Quantum Max Cut on a graph with 11 vertices and 15 edges

On 11 qubits, hᵢⱼ = (1 − SWAPᵢⱼ)/2 projects on a singlet. Bound the top eigenvalue λ of Σ hᵢⱼ over the 15 edges 1–2, 1–11, 2–3, 3–4, 3–8, 3–10, 4–5, 5–6, 5–10, 6–7, 7–8, 7–9, 8–9, 9–10, 10–11.

Bounds are rounded outwards (lower ones down, upper ones up). Percentages come from the printed bounds, and the share of λ that the matching achieves is rounded down.

Any state's score bounds λ from below. A maximum cut, {1,3,5,7,9,11} | {2,4,6,8,10}, misses 1–11, 7–9, and scores 13/2 as a product state. Singlets on the matching 1–11, 3–10, 4–5, 6–7, 8–9 leave 1/4 on the other edges, and score 5 + 10/4 = 7.5.

From above, a star of d edges has Σh ≤ (d+1)/2, so the positive parts of 2⟨h⟩ − 1 form a fractional matching. Its dual, yᵢ + yⱼ ≥ 1 with y = 1/2 on every vertex, gives λ ≤ (15 + 5.5)/2 = 10.25.

Squares of Hermitian operators are nonnegative, and expand by h² = h and {hᵢⱼ, hᵢₖ} = (hᵢⱼ + hᵢₖ − hⱼₖ)/2.
  (3 − 2(h₁,₂ + h₁,₁₁))² = 9 − 6(h₁,₂ + h₁,₁₁) − 2h₂,₁₁, weight 8
  (10 − 5(h₂,₃ + h₃,₈) − 4h₃,₄ − 2h₃,₁₀)² = 100 − 47.5(h₂,₃ + h₃,₈) − 40h₃,₄ − 22h₃,₁₀ − 10(h₂,₄ + h₄,₈) − 12.5h₂,₈ − 5(h₂,₁₀ + h₈,₁₀) − 4h₄,₁₀, weight 1
  (4 − 2h₃,₄ − 3h₄,₅)² = 16 − 9h₃,₄ − 12h₄,₅ − 3h₃,₅, weight 1
  (3 − 2h₄,₅ − (h₅,₆ + h₅,₁₀))² = 9 − 6h₄,₅ − 3.5(h₅,₆ + h₅,₁₀) − (h₄,₆ + h₄,₁₀) − 0.5h₆,₁₀, weight 6
  (5 − 2h₅,₆ − 4h₆,₇)² = 25 − 12h₅,₆ − 20h₆,₇ − 4h₅,₇, weight 2
  (4 − (h₃,₁₀ + h₅,₁₀) − 2(h₉,₁₀ + h₁₀,₁₁))² = 16 − 4.5(h₃,₁₀ + h₅,₁₀) − 8(h₉,₁₀ + h₁₀,₁₁) − 0.5h₃,₅ − (h₃,₉ + h₃,₁₁ + h₅,₉ + h₅,₁₁) − 2h₉,₁₁, weight 6
  (3 − 2(h₇,₈ + h₇,₉ + h₈,₉))² = 9 − 6(h₇,₈ + h₇,₉ + h₈,₉), weight 8
The weighted sum is ≥ 0, with constant 8×9 + 100 + 16 + 6×9 + 2×25 + 6×16 + 8×9 = 460. Dropping non-edges, each coefficient of −h should reach 48:
  1–2: 8×6 = 48
  1–11: 8×6 = 48
  2–3: 47.5, short by 0.5
  3–4: 40 + 9 = 49
  3–8: 47.5, short by 0.5
  3–10: 22 + 6×4.5 = 49
  4–5: 12 + 6×6 = 48
  5–6: 6×3.5 + 2×12 = 45, short by 3
  5–10: 6×3.5 + 6×4.5 = 48
  6–7: 2×20 = 40, short by 8
  7–8: 8×6 = 48
  7–9: 8×6 = 48
  8–9: 8×6 = 48
  9–10: 6×8 = 48
  10–11: 6×8 = 48
Since h ≤ 1, λ ≤ (460 + 12)/48 < 9.8334.

Diagonalization certifies 8.9701 ≤ λ ≤ 8.9702. Measured from the lower end, the stars are 14% off and these squares 9.6%. At level k of a hierarchy, a semidefinite program finds the best sum of squares of degree-k polynomials in Paulis or swaps:
  Pauli level 1 (55 moments): λ ≤ 12.8603, 43% off
  swap level 1 (1045 moments, 0.5 s): λ ≤ 9.2154, 2.7% off
  Pauli level 2 (1045 moments, 0.9 s): λ ≤ 9.0531, 0.93% off

Uncertified ⟨h⟩ at swap level 1 (in brackets, the top eigenstate): 0.71 (0.72) on 1–2, 0.70 (0.72) on 1–11, 0.58 (0.43) on 2–3, 0.64 (0.66) on 3–4, 0.64 (0.64) on 3–8, 0.47 (0.56) on 3–10, 0.77 (0.74) on 4–5, 0.56 (0.54) on 5–6, 0.54 (0.55) on 5–10, 0.85 (0.87) on 6–7, 0.50 (0.52) on 7–8, 0.29 (0.18) on 7–9, 0.67 (0.66) on 8–9, 0.71 (0.73) on 9–10, 0.59 (0.44) on 10–11. The relaxation puts 17.636 on the 55 pairs within {1…11}, where a total spin ≥ 1/2 allows (11 − 1)(11 + 3)/8 = 17.5. That constraint alone gives 9.2089, closing 3% of the gap.

By the printed squares alone, the matching achieves 7.5/9.8334 ≥ 76.2% of λ. With an integral matching the star formula would read (15 + 5)/2 = 10, and the squares prove that too.